The Neumann gap of a polyomino of 17 squares

· A B · · C ·
D E F G H I J
· K L · · M ·
N O P · · Q ·

With ∂ψ/∂n = 0 on the boundary of these 17 unit squares, the continuum −∇² has λ₁ = 0. Bound λ₂. Where does the comparison with a graph lose?

Bounds are rounded outwards (lower ones down, upper ones up). Widths come from the printed bounds.

Let m be the mean of ψ on a square. Over adjacent pairs, Σ(m − m′)² ≤ ∫|∇ψ|², and the variance within the squares is at most ∫|∇ψ|²/π². Adding the variances between and within them gives 1/λ₂ ≤ 1/a + 1/π², where a is the gap of the squares' graph Laplacian.

Dropping AE, KL and OP leaves a tree. Join every pair of squares by its path. By Cauchy–Schwarz, 17/a is at most the largest total length of the paths through one link.

link | smaller side | sizes | each side's summed distances to it | total length
FG | CGHIJMQ | 7, 10 | 16, 18 | 7×10 + 10×16 + 7×18 = 356
GH | CHIJMQ | 6, 11 | 10, 28 | 6×11 + 11×10 + 6×28 = 344
HI | CIJMQ | 5, 12 | 5, 39 | 5×12 + 12×5 + 5×39 = 315
EF | DEKNO | 5, 12 | 7, 29 | 5×12 + 12×7 + 5×29 = 289
EK | KNO | 3, 14 | 3, 42 | 3×14 + 14×3 + 3×42 = 210
KO | NO | 2, 15 | 1, 56 | 2×15 + 15×1 + 2×56 = 157
IM | MQ | 2, 15 | 1, 53 | 2×15 + 15×1 + 2×53 = 151
BF | AB | 2, 15 | 1, 38 | 2×15 + 15×1 + 2×38 = 121
FL | LP | 2, 15 | 1, 38 | 2×15 + 15×1 + 2×38 = 121
NO | N | 1, 16 | 0, 71 | 16 + 71 = 87
MQ | Q | 1, 16 | 0, 68 | 16 + 68 = 84
CI | C | 1, 16 | 0, 55 | 16 + 55 = 71
IJ | J | 1, 16 | 0, 55 | 16 + 55 = 71
AB | A | 1, 16 | 0, 53 | 16 + 53 = 69
LP | P | 1, 16 | 0, 53 | 16 + 53 = 69
DE | D | 1, 16 | 0, 47 | 16 + 47 = 63

So a ≥ 17/356 and λ₂ ≥ 0.0475. The full Laplacian has the diagonal (2, 2, 1, 1, 4, 4, 2, 2, 4, 1, 3, 3, 2, 1, 3, 2, 1). With 0.0781 taken off it, the pivots are 1.92, 1.40, 0.922, 0.922, 2.12, 2.32, 1.49, 1.25, 2.04, 0.431, 2.17, 1.29, 0.769, 0.922, 0.956, −1.62, 0.00031. Only P's is negative, so a > 0.0781 and λ₂ ≥ 0.0774. From above, try a bilinear ψ with these corner values:

  · −11 −10  −9   ·  20  19   ·
−13 −12 −10  −6   6  17  20  22
−13 −12 −11  −6   6  17  21  22
−15 −14 −13 −12   ·  23  23   ·
−15 −15 −14 −13   ·  24  24   ·

Summed from A to Q, ∫|∇ψ|² = (16 + 60 + 28 + 6 + 16 + 124 + 864 + 726 + 76 + 16 + 30 + 166 + 136 + 4 + 12 + 12 + 6)/6 = 383, ∫ψ² = (4168 + 2784 + 13006 + 5628 + 4564 + 2512 + 432 + 5124 + 12694 + 16264 + 5640 + 4048 + 15940 + 7834 + 7062 + 6090 + 19884)/36 = 22279/6 and ∫ψ = −5/4. Without its mean, ψ gives λ₂ ≤ 0.104. On triangles of diameter h, Crouzeix–Raviart elements with Liu's correction, and conforming linear ones, give these lower and upper bounds:

h | edges | lower | upper | width/upper | time
1 | 117 | 0.084 | 0.104 | 19% | 20 ms
1/2 | 438 | 0.0892 | 0.0970 | 8.0% | 20 ms
1/4 | 1692 | 0.0914 | 0.0945 | 3.3% | 40 ms
1/8 | 6648 | 0.0923 | 0.0936 | 1.4% | 0.3 s (also bounding λ₃ to λ₆)

Test each step on an accurate normalized trial state, of energy 0.09291 (uncertified). Its Σ(m − m′)² is 0.0797, which is 86% of that energy. Its means carry 99.3% of the norm, and their Rayleigh quotient on the graph is 0.0803, against a ≈ 0.0781. The largest jumps in m are 0.17 at GH, 0.14 at FG, 0.13 at HI and 0.050 at EF.